N-representability conditions along a potential curve: starting from one C–C σ bond and one C–H σ bond of the molecule N=C1CCC1

We compare three geometries.
A. The molecule C₄H₇N (SMILES N=C1CCC1, with its heavy atoms numbered from the left). Bond lengths in Å: C4–C5 1.54; C4–H10 1.09.
B. The molecule C₄H₇N, with its C4–H10 bond stretched from 1.09 to 1.45 Å. Bond lengths in Å: C4–C5 1.54.
C. The molecule C₄H₇N, with its C4–H10 bond stretched from 1.09 to 2.45 Å. Bond lengths in Å: C4–C5 1.54.

We keep 4 electrons in 4 localized RHF/6-31G* orbitals, and freeze the other 34. Filled in the mean field: 1 = σ(C4–C5), 2 = σ(C4–H10). Empty: 3 = σ*(C4–H10), 4 = σ*(C4–C5).

H = Σ h_pq E_pq + ½ Σ (pq|rs)(E_pq E_rs − δ_qr E_ps), where E_pq = a_p†a_q + b_p†b_q, and a and b annihilate up and down electrons. Our bounds are for this finite model, defined by these rounded integrals, with h_pq = h_qp, (pq|rs) = (qp|rs) = (rs|pq) and all others zero. Repulsion integrals under 10 were replaced by their mean field. All energies are in millihartree. H leaves out the nuclear repulsion and the frozen electrons' energy, which change with the geometry, so only the gaps can be compared between geometries. Each integral is given at A/B/C.
h11 = −2162/−2110/−1998, h22 = −2142/−1802/−1301, h33 = −1264/−1352/−1291, h44 = −1289/−1216/−1092, h12 = −130/−91/−19, h13 = −49/−49/−18, h14 = −180/−146/−111, h23 = −170/−194/−199, h24 = −52/−45/−45, h34 = −35/−27/−81
(11|11) = 690/694/696, (11|22) = 398/362/287, (11|33) = 409/393/381, (11|44) = 621/623/623, (22|22) = 695/573/417, (22|33) = 641/556/413, (22|44) = 410/365/281, (33|33) = 642/583/476, (33|44) = 422/399/376, (44|44) = 612/612/611
(12|12) = 15/14/12, (13|13) = 17/18/21, (14|14) = 151/152/152, (23|23) = 157/160/160, (24|24) = 20/16/11, (34|34) = 22/21/22
(11|12) = 16/0/−10, (11|13) = 0/0/−12, (11|14) = 0/0/12, (11|23) = 92/104/126, (11|24) = 31/29/31, (22|12) = 19/21/15, (22|13) = 24/25/15, (22|14) = 97/79/50, (22|23) = 0/0/−38, (22|34) = 10/0/12, (33|12) = 12/16/12, (33|13) = 17/19/0, (33|14) = 105/96/87, (33|23) = 0/0/38, (44|12) = 10/0/0, (44|23) = 99/110/124, (44|24) = 22/21/27, (44|34) = 0/0/−12
(12|13) = 14/14/15, (12|14) = 10/13/16, (12|24) = 15/11/0, (12|34) = 15/14/13, (13|24) = 13/12/10, (13|34) = 18/17/19, (14|23) = 41/43/44, (23|24) = 0/0/14, (23|34) = 0/0/−12, (24|34) = 18/16/11

We want one set of conditions that bounds the energy E of the lowest singlet well at all three geometries. Which are needed where? The variational 2-RDM (two-electron reduced density matrix) lower bound, or bootstrap, is a semidefinite program. Its unknowns are the one- and two-body moments (expectation values), and it minimizes ⟨H⟩ under conditions that the true state meets. The moments that it finds, the minimizer, need not be those of any state. They can be taken real, and averaged over spin rotations. We start with the sum rules ⟨N⟩ = 4, ⟨E_pq N⟩ = 4⟨E_pq⟩ and ⟨S²⟩ = 0, and with ⟨O†O⟩ ≥ 0 for every O that removes two electrons (the P condition), adds two (Q) or moves one (G). At each step we try further conditions, going on to larger ones, up to a limit, if none gains much. We shortlist them by their results, and from that list keep the cheapest that lowers the largest gap at least half as much as the best.

For orbital 1, say, α1 = a1†a1, β1 = b1†b1, α1′ = 1 − α1, n1 = E11, m1 = 2 − n1, S1 is its spin, and z1, s1 and d1 project on zero, single and double occupation. Numbers are computed in floating point unless they are called proved. Proved bounds are rounded outwards. Unproved energies and gains can be off by 1 in their last digit, as we round them so that they add up. Working uses the printed numbers, an expectation value given without working uses the unrounded moments, and a 0 may be a small number rounded.

The upper bounds come from trial states. Their main configurations are given as the number of electrons in each orbital, with their weights rounded down.
At A, the lowest singlet eigenvector is at −5690.796, with 2200 98.3%, 2020 0.77%, 0202 0.74%, 1111 0.11%.
At B, the lowest singlet eigenvector is at −5177.679, with 2200 96.8%, 2020 2.2%, 0202 0.73%, 1111 0.16%, 0022 0.02%.
At C, the lowest singlet eigenvector is at −4436.128, with 2200 86.8%, 2020 10.9%, 2110 0.82%, 0202 0.66%, 2011 0.33%, 1111 0.23%.

Step 1. P, Q and G leave gaps of 1.020, 1.283 and 1.648.

We look at A. We show a few of the moments, rounded, in units of 10⁻⁴. We mostly pick ones that differ a lot from the trial state's, or that a test below depends on.
moment | meaning | trial state | minimizer
d4 | σ*(C4–C5) doubly occupied | 77 | 82
m1m2 | holes in σ(C4–C5) times holes in σ(C4–H10) | 15 | 40
m1n3 | holes in σ(C4–C5) times electrons in σ*(C4–H10) | 17 | 40
m2n4 | holes in σ(C4–H10) times electrons in σ*(C4–C5) | 18 | 40
n3n4 | electrons in σ*(C4–H10) times electrons in σ*(C4–C5) | 14 | 40
E32² | a pair from σ(C4–H10) to σ*(C4–H10) | −1760 | −1813
E41² | a pair from σ(C4–C5) to σ*(C4–C5) | −1731 | −1785
Against the trial state, the minimizer changes the terms of H that move no electrons by +0.99. Among the others, it saves most on moving a pair from σ(C4–C5) to σ*(C4–C5) (−0.82), then a pair from σ(C4–H10) to σ*(C4–H10) (−0.82).
With K = n3 + n4 electrons excited, ⟨K(K − 1)⟩/⟨K⟩ would be 1 for double excitations alone. It is 1.02 in the trial state and 1.19 in the minimizer, whose excitations come in larger bunches.

To find the numbered tests, we scan thousands of simple inequalities at the minimizer, and pick a few that it breaks, favouring short ones with a large estimated gain. For contrast, we sometimes add one that it meets.

Erdahl's T2 condition is ⟨O†O + OO†⟩ ≥ 0 for any sum O of products of a creator followed by two annihilators. The three-body terms cancel.
(1) This tests the amplitude for moving two electrons from σ(C4–C5) and σ*(C4–H10) to σ(C4–H10) and σ*(C4–C5) with the T2 operators u = b4†a1a4, v = b4†a2a3 and w = b3†a2a4, writing (u,v) for ⟨u†v + vu†⟩.
(u,u) = ⟨α1α4β4′ + α1′α4′β4⟩ = ⟨½ n4 − d4 + ⅔ S1·S4⟩ = ½(171) − 82 + ⅔(−4) ≈ 0.8
(v,v) = ⟨α2α3β4′ + α2′α3′β4⟩ = ⟨½ n3 − ¼ m2n3 + ¼ m2n4 − ¼ n3n4 + ⅓ S2·S3 + ⅓ S2·S4 + ⅓ S3·S4⟩ = ½(176) − ¼(344) + ¼(40) − ¼(40) + ⅓(−4) + ⅓(4) + ⅓(−4) ≈ 0.7
(w,w) = ⟨α2β3′α4 + α2′β3α4′⟩ = ⟨½ n4 + ¼ m2n3 − ¼ m2n4 − ¼ n3n4 + ⅓ S2·S3 + ⅓ S2·S4 + ⅓ S3·S4⟩ = ½(171) + ¼(344) − ¼(40) − ¼(40) + ⅓(−4) + ⅓(4) + ⅓(−4) ≈ 150
(u,v) = ⟨a1†a4†a3a2⟩ = ⟨⅙ E12E43 − ⅙ E42E13⟩ = ⅙(−6) − ⅙(−5) ≈ −0.2
(u,w) = ⟨−a2†b4†b3a1⟩ = ⟨−⅓ E21E43 − ⅙ E41E23⟩ = −⅓(−120) − ⅙(100) ≈ 23.3
(v,w) = ⟨−a4†b4†b3a3⟩ = ⟨−½ E43²⟩ = −½(47) = −23.5
For O = 5u − 3v − w, (O,O) = 25(0.8) + 9(0.7) + 150 − 30(−0.2) − 10(23.3) + 6(−23.5) ≈ −192, which is impossible. The trial state gives 5.5.

We look at B.
moment | meaning | trial state | minimizer
d3 | σ*(C4–H10) doubly occupied | 224 | 234
m1m2 | holes in σ(C4–C5) times holes in σ(C4–H10) | 26 | 67
n3n4 | electrons in σ*(C4–H10) times electrons in σ*(C4–C5) | 25 | 64
S1·S3 | spin correlation of σ(C4–C5) and σ*(C4–H10) | 4 | 6
E41² | a pair from σ(C4–C5) to σ*(C4–C5) | −1727 | −1800
Against the trial state, the minimizer changes the terms of H that move no electrons by +1.36. Among the others, it saves most on moving a pair from σ(C4–C5) to σ*(C4–C5) (−1.11), then a pair from σ(C4–H10) to σ*(C4–H10) (−0.79), then two electrons from σ(C4–C5) and σ(C4–H10) to σ*(C4–H10) and σ*(C4–C5) (−0.37).

(2) The spin of σ(C4–C5) can couple to σ*(C4–H10) only while that holds one electron, and S1·S3 is −¾ in a singlet and ¼ in a triplet. So S1·S3 ≤ ¼ s3.
⟨¼ s3 − S1·S3⟩ = ¼(7) − 6 = −4.25, which is impossible. The trial state gives 0.1.

We look at C.
moment | meaning | trial state | minimizer
z2 | σ(C4–H10) empty | 1138 | 1155
m1m2 | holes in σ(C4–C5) times holes in σ(C4–H10) | 68 | 151
m1n3 | holes in σ(C4–C5) times electrons in σ*(C4–H10) | 73 | 153
E41² | a pair from σ(C4–C5) to σ*(C4–C5) | −1733 | −1819
E21E43 | electrons from σ(C4–C5) to σ(C4–H10) and from σ*(C4–H10) to σ*(C4–C5) | −375 | −519
Against the trial state, the minimizer changes the terms of H that move no electrons by +1.76. Among the others, it saves most on moving a pair from σ(C4–C5) to σ*(C4–C5) (−1.31), then two electrons from σ(C4–C5) and σ(C4–H10) to σ*(C4–H10) and σ*(C4–C5) (−1.21), then a pair from σ(C4–C5) to σ*(C4–H10) (−0.71).

(3) This tests the amplitude for moving two electrons from σ(C4–C5) and σ*(C4–H10) to σ(C4–H10) and σ*(C4–C5) with the T2 operators u = b2†a2a3 and v = b1†a2a4.
(u,u) = ⟨α2β2′α3 + α2′β2α3′⟩ = ⟨½ m2 − z2 + ⅔ S2·S3⟩ = ½(2400) − 1155 + ⅔(−66) = 1
(v,v) = ⟨β1′α2α4 + β1α2′α4′⟩ = ⟨½ m2 − ¼ m1m2 + ¼ m1n4 − ¼ m2n4 + ⅓ S1·S2 + ⅓ S1·S4 + ⅓ S2·S4⟩ = ½(2400) − ¼(151) + ¼(382) − ¼(216) + ⅓(−8) + ⅓(−10) + ⅓(6) ≈ 1200
(u,v) = ⟨−a4†b2†b1a3⟩ = ⟨−⅓ E21E43 − ⅙ E41E23⟩ = −⅓(−519) − ⅙(322) ≈ 119
For O = 12u − v, (O,O) = 144(1) + 1200 − 24(119) = −1512, which is impossible. The trial state gives 457.

T2′ extends T2 by letting each of its two squares add its own single annihilators, on any of the same orbitals, to O.
(4) This tests the amplitude for moving two electrons from σ(C4–C5) and σ*(C4–H10) to σ(C4–H10) and σ*(C4–C5) with the T2′ operators u = a1E12, v = m1a2 and w = E43a1.
(u,u) = ⟨m1 − z1 − 2 S1·S2⟩ = 200 − 92 − 2(−8) = 124
(v,v) = ⟨m1 + 2 z1⟩ = 200 + 2(92) = 384
(w,w) = ⟨n3 − ½ m1n3 + ½ m1n4 − ½ n3n4 − 2 S3·S4⟩ = 2368 − ½(153) + ½(382) − ½(186) − 2(−34) = 2457.5
(u,v) = ⟨½ m1 + z1⟩ = ½(200) + 92 = 192
(u,w) = ⟨E21E43⟩ = −519
(v,w) = ⟨½ E21E43⟩ = ½(−519) = −259.5
For O = 6u − 2v + w, (O,O) = 36(124) + 4(384) + 2457.5 − 24(192) + 12(−519) − 4(−259.5) = −1340.5, which is impossible. The trial state gives 1007.

T1 is like T2, but for products of three annihilators. Braces limit O to some orbitals. Three sets in braces give the orbitals for each of O's three factors. Doublet or quartet limits O to that spin. We can ask that a few orbitals have a positive reduced density matrix, with only the electron numbers and spins that the other orbitals can complete. Its higher moments are new unknowns, shared with any other condition on those orbitals.
A condition's cost is its number of Lagrange multipliers: one for an equation or inequality, and r(r + 1)/2 for each spin block with r rows, which makes 424 for P, Q and G. Its gain is the rise in the bound when we add it and solve again.
To search for good orbitals for a type of condition, we estimate the gains of many choices at one geometry, solve with up to three of the most promising, and list the best at that geometry. Other candidates may just take the orbitals of a numbered test. In all we solve with 21 conditions, and list 12.
condition | cost | gain at A | gain at B | gain at C | largest gap
(2) alone | 1 | 0.009 | 0.041 | 0.000 | 1.648
(3) with any coefficients | 3 | 0.268 | 0.303 | 0.290 | 1.358
(1) with any coefficients | 6 | 0.801 | 0.730 | 0.029 | 1.619
(2) for every choice of orbitals | 12 | 0.043 | 0.066 | 0.019 | 1.629
T2 on {1,4}†{3}{2,3} | 24 | 0.317 | 0.410 | 0.024 | 1.624
(1) for every choice of orbitals | 24 | 0.809 | 0.794 | 0.084 | 1.564
(4) for every choice of orbitals | 24 | 0.006 | 0.053 | 0.212 | 1.436
(3) for every choice of orbitals | 24 | 0.378 | 0.491 | 0.387 | 1.261
quartet T2 on {1,3,4} | 45 | 0.198 | 0.229 | 0.655 | 1.054
T1 on {3,4}{3,4}{1,2,4} | 58 | 0.881 | 0.950 | 0.509 | 1.139
doublet T1 on {1,2}{1,3}{1,4} | 66 | 0.732 | 0.830 | 0.874 | 0.774
density matrix of {1,2,4} | 78 | 0.725 | 0.788 | 0.998 | 0.650
We keep quartet T2 on {1,3,4}, and the gaps become 0.822, 1.054 and 0.993.

Step 2. The largest gap is at B.
moment | meaning | trial state | minimizer
z2 | σ(C4–H10) empty | 223 | 229
m1m2 | holes in σ(C4–C5) times holes in σ(C4–H10) | 26 | 85
n3n4 | electrons in σ*(C4–H10) times electrons in σ*(C4–C5) | 25 | 79
S3·S4 | spin correlation of σ*(C4–H10) and σ*(C4–C5) | −10 | −1
E41² | a pair from σ(C4–C5) to σ*(C4–C5) | −1727 | −1793
⟨K(K − 1)⟩/⟨K⟩ is 1.22, against 1.03 in the trial state.

(5) Let T = S1 + S2 + S4, the spin of σ(C4–C5), σ(C4–H10) and σ*(C4–C5), and X = s2 − s1 − s4. If just 2 is singly occupied, X = 1 and a spin is left over, so T² ≥ ¾. Otherwise X ≤ 0. So T² ≥ ¾X.
⟨T² − ¾X⟩ = ⟨(3/2) s1 + (3/2) s4 + 2 S1·S2 + 2 S1·S4 + 2 S2·S4⟩ = 9, so it holds. The trial state gives 25.7.

(6) This tests the amplitude for moving two electrons from σ(C4–C5) and σ*(C4–H10) to σ(C4–H10) and σ*(C4–C5) with the T2 operators u = b2†a2a3, v = b2†a1a4 and w = b1†a2a4.
(u,u) = ⟨α2β2′α3 + α2′β2α3′⟩ = ⟨½ m2 − z2 + ⅔ S2·S3⟩ = ½(473) − 229 + ⅔(−6) = 3.5
(v,v) = ⟨α1β2′α4 + α1′β2α4′⟩ = ⟨½ m1 − ¼ m1m2 − ¼ m1n4 + ¼ m2n4 + ⅓ S1·S2 + ⅓ S1·S4 + ⅓ S2·S4⟩ = ½(178) − ¼(85) − ¼(346) + ¼(81) + ⅓(−5) + ⅓(−7) + ⅓(0) = −2.5, which is already impossible
(w,w) = ⟨β1′α2α4 + β1α2′α4′⟩ = ⟨½ m2 − ¼ m1m2 + ¼ m1n4 − ¼ m2n4 + ⅓ S1·S2 + ⅓ S1·S4 + ⅓ S2·S4⟩ = ½(473) − ¼(85) + ¼(346) − ¼(81) + ⅓(−5) + ⅓(−7) + ⅓(0) = 277.5
(u,v) = ⟨a1†a4†a3a2⟩ = ⟨⅙ E12E43 − ⅙ E42E13⟩ = ⅙(−10) − ⅙(−7) = −0.5
(u,w) = ⟨−a4†b2†b1a3⟩ = ⟨−⅓ E21E43 − ⅙ E41E23⟩ = −⅓(−210) − ⅙(165) = 42.5
(v,w) = ⟨−a2†b2†b1a1⟩ = ⟨−½ E21²⟩ = −½(57) = −28.5
For O = 5u − 4v − w, (O,O) = 25(3.5) + 16(−2.5) + 277.5 − 40(−0.5) − 10(42.5) + 8(−28.5) = −308, which is impossible. The trial state gives 38.

(7) This tests the amplitude for moving two electrons from σ(C4–C5) and σ*(C4–H10) to σ(C4–H10) and σ*(C4–C5) with the T2 operators u = E34a1, v = E21a1 and w = E43a1.
(u,u) = ⟨n4 + ½ m1n3 − ½ m1n4 − ½ n3n4 − 2 S3·S4⟩ = 178 + ½(84) − ½(346) − ½(79) − 2(−1) = 9.5
(v,v) = ⟨½ m2 + z1 − ½ m1m2⟩ = ½(473) + 83 − ½(85) = 277
(w,w) = ⟨n3 − ½ m1n3 + ½ m1n4 − ½ n3n4 − 2 S3·S4⟩ = 473 − ½(84) + ½(346) − ½(79) − 2(−1) = 566.5
(u,v) = ⟨½ E21E43⟩ = ½(−210) = −105
(u,w) = ⟨E43²⟩ = 44
(v,w) = ⟨½ E12E43⟩ = ½(−10) = −5
For O = 9u + 3v − w, (O,O) = 81(9.5) + 9(277) + 566.5 + 54(−105) − 18(44) − 6(−5) = −2603, which is impossible. The trial state gives 507.

We solve with 18 conditions, and list 10.
condition | cost | gain at A | gain at B | gain at C | largest gap
quartet T2 on {2,3} | 3 | 0.027 | 0.044 | 0.000 | 1.010
(6) with any coefficients | 6 | 0.583 | 0.626 | 0.000 | 0.993
(7) with any coefficients | 6 | 0.602 | 0.646 | 0.000 | 0.993
T1 on {3}{1,4}{2,3} | 24 | 0.644 | 0.704 | 0.005 | 0.988
(7) for every choice of orbitals | 24 | 0.595 | 0.604 | 0.000 | 0.993
(6) for every choice of orbitals | 24 | 0.607 | 0.608 | 0.000 | 0.993
T2 on {2,3}†{1}{1,4} | 24 | 0.449 | 0.531 | 0.000 | 0.993
doublet T1 on {1,2}{3,4}{3,4} | 36 | 0.704 | 0.768 | 0.142 | 0.851
quartet T2 on {2,3,4} | 45 | 0.083 | 0.099 | 0.079 | 0.955
density matrix of {1,2,4} | 78 | 0.539 | 0.576 | 0.389 | 0.604
We keep the density matrix of {1,2,4}, and the gaps become 0.283, 0.478 and 0.604.

Step 3. The largest gap is at C.
moment | meaning | trial state | minimizer
z1 | σ(C4–C5) empty | 78 | 83
m1m2 | holes in σ(C4–C5) times holes in σ(C4–H10) | 68 | 98
m1n3 | holes in σ(C4–C5) times electrons in σ*(C4–H10) | 73 | 107
E21E43 | electrons from σ(C4–C5) to σ(C4–H10) and from σ*(C4–H10) to σ*(C4–C5) | −375 | −426
E41E32 | electrons from σ(C4–C5) to σ*(C4–C5) and from σ(C4–H10) to σ*(C4–H10) | −652 | −757

(8) This tests the amplitude for moving an electron from σ*(C4–H10) to σ*(C4–C5) with the T2 operators u = b1†a1a4, v = b2†a1a4 and w = b2†a1a3.
(u,u) = ⟨α1β1′α4 + α1′β1α4′⟩ = ⟨½ m1 − z1 + ⅔ S1·S4⟩ = 7
(v,v) = ⟨α1β2′α4 + α1′β2α4′⟩ = ⟨½ m1 − ¼ m1m2 − ¼ m1n4 + ¼ m2n4 + ⅓ S1·S2 + ⅓ S1·S4 + ⅓ S2·S4⟩ = 17
(w,w) = ⟨α1β2′α3 + α1′β2α3′⟩ = ⟨½ m1 − ¼ m1m2 − ¼ m1n3 + ¼ m2n3 + ⅓ S1·S2 + ⅓ S1·S3 + ⅓ S2·S3⟩ = 1170
(u,v) = ⟨b2†b1α1′ − b2†b1α4⟩ = ⟨½ E21m1 − ⅓ E21n4 − ⅙ E41E24⟩ = 6
(u,w) = ⟨−a4†b2†b1a3⟩ = ⟨−⅓ E21E43 − ⅙ E41E23⟩ = 88
(v,w) = ⟨−a4†a3α1′ + a4†a3β2′⟩ = ⟨−⅙ E43m1 + ⅓ E43m2 − ⅙ E41E13 − ⅙ E42E23⟩ = 133
For O = 6u + 5v − w, (O,O) = 36(7) + 25(17) + 1170 + 60(6) − 12(88) − 10(133) = −179, which is impossible. The trial state gives 25.9.

We solve with 25 conditions, and list 11.
condition | cost | gain at A | gain at B | gain at C | largest gap
(8) with any coefficients | 6 | 0.091 | 0.137 | 0.056 | 0.548
T1 on {2}{1,2}{3,4} | 24 | 0.145 | 0.223 | 0.083 | 0.521
T1 on {1,3,4} | 37 | 0.002 | 0.000 | 0.080 | 0.524
T2 on {1,2} | 39 | 0.000 | 0.000 | 0.000 | 0.604
quartet T2 on {2,3,4} | 45 | 0.003 | 0.001 | 0.044 | 0.560
T2 on {1,4}†{4}{2,3} | 46 | 0.181 | 0.243 | 0.000 | 0.604
T2 on {1,2}†{1}{3,4} | 46 | 0.103 | 0.162 | 0.059 | 0.545
doublet T1 on {1,2}{2,4}{3,4} | 78 | 0.241 | 0.300 | 0.217 | 0.387
density matrix of {1,2,3} | 78 | 0.101 | 0.116 | 0.183 | 0.421
T2 on {1,2}†{1}{2,3,4} | 99 | 0.104 | 0.164 | 0.135 | 0.469
T1 on {1,2,3}{1,2,3}{2,3,4} | 163 | 0.253 | 0.401 | 0.525 | 0.079
We keep T1 on {1,2,3}{1,2,3}{2,3,4}, and the gaps become 0.030, 0.077 and 0.079.

The non-parallelity error, the largest gap less the smallest, has gone from 0.628 to 0.049. For comparison, P, Q and G would leave 0.033, 0.065 and 0.067 with all of T1 at a cost of 220, or 0.001, 0.005 and 0.000 with all of T2′ at a cost of 2928.

For the conditions that we kept, the Lagrange multipliers write H as a constant plus terms with nonnegative expectation values (a sum-of-squares certificate, too long to print). Rounding them and the trial states, checking in exact arithmetic and rounding the result outwards proves −5690.827 ≤ E(A) ≤ −5690.796, −5177.757 ≤ E(B) ≤ −5177.678 and −4436.207 ≤ E(C) ≤ −4436.127.
Evaluating the certificate in the trial state shows where the remaining gap at C is, rounded so as to add up: 0.006 in P, 0.023 in Q, 0.041 in G, 0.001 in quartet T2 on {1,3,4}, 0.002 in the density matrix of {1,2,4} and 0.006 in T1 on {1,2,3}{1,2,3}{2,3,4}.